A lower bound from overlapping impurity models for a 2×6 ladder in the Hubbard model

The 12 sites have one orbital each, and the 16 bonds are 1–2–3–4–5–6, 7–8–9–10–11–12, 1–7, 2–8, 3–9, 4–10, 5–11 and 6–12. The Hamiltonian is H = −t Σ hᵢⱼ + U Σ nᵢ↑nᵢ↓, where hᵢⱼ = Σσ (c†ᵢσ cⱼσ + h.c.) hops along a bond. Here t = 1 and U = 4, so energies are in units of t.

We bound E₀, the lowest energy of this finite lattice model with 10 electrons, by writing H as small impurity models plus free electrons.

Bounds are rounded outwards (lower ones down, upper ones up). Gaps and their percentages come from the printed numbers.

The one-electron levels are ±2.802, ±2.247, ±1.445, ±0.802, ±0.555 and ±0.247, so 10 free electrons close a shell below a gap of 0.308. The best determinant found, which breaks spin symmetry with |n↑ − n↓| up to 0.77, gives −8.526 and a Lanczos vector of spin 0 over 627,264 determinants gives E₀ ≤ −10.011. The difference, 1.485, serves as the correlation energy.

Let P be the spin-summed density matrix of free electrons at a temperature τ. For τ = 0.7, the best of seven tried for single sites, the chemical potential is −0.44 and the occupations, each rounded from its full value, are 1.93, 1.86, 1.61, 1.25, 1.08, 0.86, 0.54, 0.39, 0.29, 0.13, 0.04 and 0.02. In P, site i is tied to just one other orbital, its bath fᵢ ∝ Σ Pᵢⱼcⱼ over j ≠ i. Since 4n↑n↓ = 2(n − 1)² + 2(n − 1), we take from H, for each site, the two-orbital piece 2(nᵢ − 1)² − vΣσ(c†ᵢσfᵢσ + h.c.) + a(nᵢ − 1) + b(Σσ f†ᵢσfᵢσ − 1), with fᵢ normalized. What remains has no interaction, and the lowest energies of all the parts add up to a lower bound, although the fᵢ overlap. A piece's lowest energy is taken over all electron numbers. Below, fᵢ is row i of 100P, rounded and without its smallest entries, for the first of the equivalent sites; v, a and b are tuned; and the slack is the piece's mean in the symmetry-averaged trial state less its bound.

sites | fᵢ ∝ | v | a | b | energy ≥ | slack
1, 6, 7, 12 | 45c₇ + 42c₂ − 11c₉ + 9c₈ − 3c₁₀ + 2c₃ − 2c₄ | 0.47 | 1.37 | 0.25 | −0.4547 | 0.163
2, 5, 8, 11 | 42c₁ + 40c₃ + 35c₈ + 9c₇ − 9c₁₀ + 6c₉ + 3c₄ − 2c₅ − 2c₁₁ | 0.5 | 1.36 | 0.28 | −0.4995 | 0.191
3, 4, 9, 10 | 40c₂ + 40c₄ + 36c₉ − 11c₇ − 9c₁₁ + 7c₁₀ + 6c₈ + 3c₅ − 3c₁₂ + 2c₁ − 2c₆ | 0.58 | 1.3 | 0.26 | −0.6122 | 0.170

The 12 pieces add up to at least −6.2656. H's one-body matrix less theirs has eigenvalues e = −3.105, −2.707, −1.926, −1.583, −1.576, −1.575, −1.572, −1.567, −1.541, −1.278, −0.688 and −0.161, and the remainder is Σ e(n − 1) over those orbitals, plus (U/2)(10 − 12) = −4. With 10 electrons Σ e(n − 1) is at least −2.516, so E₀ ≥ −4 − 2.516 − 6.2656 = −12.7816. The 12 pieces' slacks add up to 2.096, which is 76% of the 2.7706 between this and the upper bound. The pieces take so much hopping that the gap at the Fermi level shrinks from 0.308 to almost nothing in the remainder.

With P unrounded, τ sets how far the baths reach. A piece can also be a bond with its baths (orthogonalized to it and each other), any one-body terms and tuned shares of U. Each bound is found and verified in about 0.1 s for sites and 1 s for bonds, and gaps are shares of the correlation energy.

τ | neighbours' share of Σ Pᵢⱼ², i ≠ j | E₀ ≥ from 12 sites | gap | E₀ ≥ from 16 bonds | gap
0.1 | 76% | −13.687 | 248% | −12.300 | 154%
0.2 | 82% | −13.234 | 217% | −11.986 | 133%
0.3 | 86% | −12.978 | 200% | −11.768 | 118%
0.5 | 91% | −12.791 | 187% | −11.472 | 98%
0.7 | 95% | −12.759 | 185% | −11.309 | 87%
1 | 97% | −12.803 | 188% | −11.196 | 80%
2 | 99% | −12.963 | 199% | −11.349 | 90%

At τ = 1, the 28 connected triples with their baths (up to six orbitals, 36 s) give E₀ ≥ −10.809, a gap of 54%. Without baths, the bounds and gaps are −15.703 (383%) for sites, −14.416 (297%) for bonds, −13.340 (224%) for triples and −11.697 (114%) for connected sets of four. At best, −10.809 ≤ E₀ ≤ −10.011. At other U, the best of those temperatures give:

U | best determinant | E₀ ≤ | τ | E₀ ≥ from sites | gap | τ | E₀ ≥ from bonds | gap
0.5 | −14.6495 | −14.6964 | 0.1 | −14.9388 | 517% | 0.1 | −14.8089 | 240%
1 | −13.599 | −13.784 | 0.2 | −14.400 | 333% | 0.1 | −14.099 | 170%
2 | −11.567 | −12.224 | 0.3 | −13.643 | 216% | 0.7 | −12.892 | 102%
8 | −5.813 | −7.802 | 2 | −11.702 | 196% | 1 | −9.622 | 92%